Casimir bounds for spins 1/2 on a 13-site fragment of the kagome lattice

All 13 sites have spin s = 1/2. H = Σ J Sᵢ·Sⱼ over 16 bonds:
J = 2 on 1–2, 2–3, 4–7, 4–8, 6–10, 7–10, 11–12, 12–13
J = 1 on 1–3, 2–4, 5–6, 6–7, 7–8, 8–9, 10–12, 11–13
Bound E₀, the lowest of its 8192 energies, by splitting H into solvable pieces.

Bounds are rounded outwards (lower ones down, upper ones up). Gaps, the slack and its shares come from the printed numbers.

If H is a sum of pieces, E₀ is at least the sum of their lowest eigenvalues. S(A) sums the spins on the sites A, so S(A)² = Σ s(s+1) + 2Σ Sᵢ·Sⱼ. Two such spins of sizes a and b, coupled to c (written a ⊗ b → c), have S(A)·S(B) = [c(c+1) − a(a+1) − b(b+1)]/2. Images are under the 8 symmetries generated by (11 13), (1 3) and (1 11)(2 12)(3 13)(4 10)(5 9)(6 8).

Minimizing each bond, E₀ ≥ −8×2×(1/2)×(1/2 + 1) − 8×(1/2)×(1/2 + 1) = −18. That would need S₇·S(4,6,8,10) = −4×0.75 = −3, below its minimum −1.5.

A star is a site with some of its neighbours. A linear program shares the couplings among stars:
  S₇·S(4,6,8,10) ≥ −(1/2)×(2 + 1) = −1.5
  S₄·S(2,7,8) ≥ −(1/2)×(3/2 + 1) = −1.25; likewise S₁₀·S(6,7,12)
  0.5 S₁·S(2,3) ≥ −0.5×(1/2)×(1 + 1) = −0.5; likewise S₃·S(1,2), S₁₁·S(12,13) and S₁₃·S(11,12)
  1.5 S₂·S(1,3) ≥ −1.5×(1/2)×(1 + 1) = −1.5; likewise S₁₂·S(11,13)
  S₆·S(5,10) ≥ −(1/2)×(1 + 1) = −1; likewise S₈·S(4,9)
Pairs in several pieces get their full J: 1.5 + 0.5 = 2 on 1–2; 2×0.5 = 1 on 1–3; 2×1 = 2 on 4–7, 4–8 (and pairs equivalent by symmetry). So E₀ ≥ −1.5 − 2×1.25 − 4×0.5 − 2×1.5 − 2×1 = −11. No weights do better: ⟨Sᵢ·Sⱼ⟩ = −0.5 on 1–2, 1–3, 2–3, 4–7, 4–8, 5–6, 6–10, 7–10, 8–9, 11–12, 11–13, 12–13; −0.25 on 2–4, 6–7, 7–8, 10–12 obeys all such inequalities at this energy. But it makes S(1,2,3)² = 2.25 + 2×(−3×0.5) = −0.75, below its minimum 0.75.

Adding triangles:
  S₂·S(1,3,4) ≥ −(1/2)×(3/2 + 1) = −1.25; likewise S₁₂·S(10,11,13)
  0.5 S(1,2,3)² ≥ 0.5×(1/2)×(3/2) = 0.375; likewise S(11,12,13)²
  0.5 S(4,7,8)² ≥ 0.5×(1/2)×(3/2) = 0.375; likewise S(6,7,10)²
  S₆·S(5,10) ≥ −(1/2)×(1 + 1) = −1; likewise S₈·S(4,9)
  S₇·S(4,10) ≥ −(1/2)×(1 + 1) = −1
Pairs in several pieces get their full J: 2×1 = 2 on 1–2, 4–7, 4–8 (and pairs equivalent by symmetry). Subtract the squares' s(s+1) terms, 6×0.75 = 4.5. So E₀ ≥ −2×1.25 + 2×0.375 + 2×0.375 − 2×1 − 1 − 4.5 = −8.5.

Any state's mean energy bounds E₀ from above. A collinear state with 2, 6, 7, 8, 12 down frustrates 1–3, 6–7, 7–8, 11–13 and gives −8×0.5 − 4×0.25 + 4×0.25 = −4. In a coupled state Sᵢ acts as gᵢS(A) (projection theorem), with g = 1 at first. Joining A to B adds the energy K times the product S(A)·S(B), where K = Σ J gᵢgⱼ over the bonds between them:
  Align S(1,3) to 1: g = 1/2, inner bonds 1×0.25 = 0.25.
  Align S(4,9) to 1: g = 1/2.
  Align S(5,10) to 1: g = 1/2.
  Align S(11,13) to 1: g = 1/2, inner bonds 1×0.25 = 0.25.
  S(1,3) with S₂, 1 ⊗ 1/2 → 1/2: product (0.75 − 2 − 0.75)/2 = −1, K = 2×2×(1/2) = 2, energy −2; g scales by (2 − 1)/0.75 = 4/3 and −1/3.
  S(11,13) with S₁₂, 1 ⊗ 1/2 → 1/2: product (0.75 − 2 − 0.75)/2 = −1, K = 2×2×(1/2) = 2, energy −2; g scales by (2 − 1)/0.75 = 4/3 and −1/3.
  S(5,10) with S₆, 1 ⊗ 1/2 → 1/2: product (0.75 − 2 − 0.75)/2 = −1, K = 1×(1/2) + 2×(1/2) = 1.5, energy −1.5; g scales by (2 − 1)/0.75 = 4/3 and −1/3.
  S(1,2,3) with S(11,12,13), 1/2 ⊗ 1/2 → 1: product (2 − 0.75 − 0.75)/2 = 0.25, K = 0, energy 0; g scales by 1/2 and 1/2.
  S(4,9) with S₈, 1 ⊗ 1/2 → 1/2: product (0.75 − 2 − 0.75)/2 = −1, K = 2×(1/2) + 1×(1/2) = 1.5, energy −1.5; g scales by (2 − 1)/0.75 = 4/3 and −1/3.
  S(4,8,9) with S(5,6,10), 1/2 ⊗ 1/2 → 1: product (2 − 0.75 − 0.75)/2 = 0.25, K = 0, energy 0; g scales by 1/2 and 1/2.
  S(4,5,6,8,9,10) with S₇, 1 ⊗ 1/2 → 1/2: product (0.75 − 2 − 0.75)/2 = −1, K = 2×2×(1/3) + 2×1×(−1/6) = 1, energy −1; g scales by (2 − 1)/0.75 = 4/3 and −1/3.
  S(1,2,3,11,12,13) with S(4…10), 1 ⊗ 1/2 → 3/2: product (3.75 − 2 − 0.75)/2 = 0.5, K = 2×1×(−1/6)×(4/9) = −4/27, energy −2/27.
So E₀ ≤ 2×0.25 − 2×2 − 2×1.5 − 1 − 2/27 = −409/54, with S = 3/2.

method | certified E₀ | relative gap to −7.8825
16 bonds | ≥ −18.0000 | 128%
+ 39 stars | ≥ −11.0000 | 40%
+ 4 triangles | ≥ −8.5000 | 7.8%
+ mixtures of S(A)², S(B)², S(A)·S(B) on pairs, ≤ 6 connected sites, stars or bicliques (0.1 s) | ≥ −8.5000 | 7.8%
SDP, ⟨O†O⟩ ≥ 0 for O linear in the spins (31 moments, <0.1 s) | ≥ −12.0001 | 52%
SDP, O quadratic (633 moments, 0.6 s) | ≥ −7.9254 | 0.54%
collinear | ≤ −4.0000 | 49%
coupled | ≤ −7.5740 | 3.9%
diagonalization (blocks ≤ 572, 0.2 s) | −7.8826 to −7.8825 | 0

Uncertified ⟨Sᵢ·Sⱼ⟩, averaged over images, in the ground state (coupled state in brackets): −0.492 (−0.500) on 1–2, 0.250 (0.250) on 1–3, −0.132 (−0.037) on 2–4, −0.441 (−0.333) on 4–7, −0.401 (−0.500) on 4–8, −0.549 (−0.500) on 5–6, 0.145 (0.167) on 6–7. The last split's slack, −7.8825 + 8.5 = 0.6175, divides among its pieces by how far their means in that state (from unrounded correlations) exceed their minima:
piece | mean | minimum | share with images
S₂·S(1,3,4) | −1.117 | −1.25 | 43%
S₇·S(4,10) | −0.883 | −1 | 19%
0.5 S(4,7,8)² | 0.427 | 0.375 | 17%
S₆·S(5,10) | −0.951 | −1 | 16%
0.5 S(1,2,3)² | 0.390 | 0.375 | 5%

Diagonalization finds S = 3/2 for the ground state. It puts other total spins, led by 1/2, above −7.8175, so at least 0.065 higher.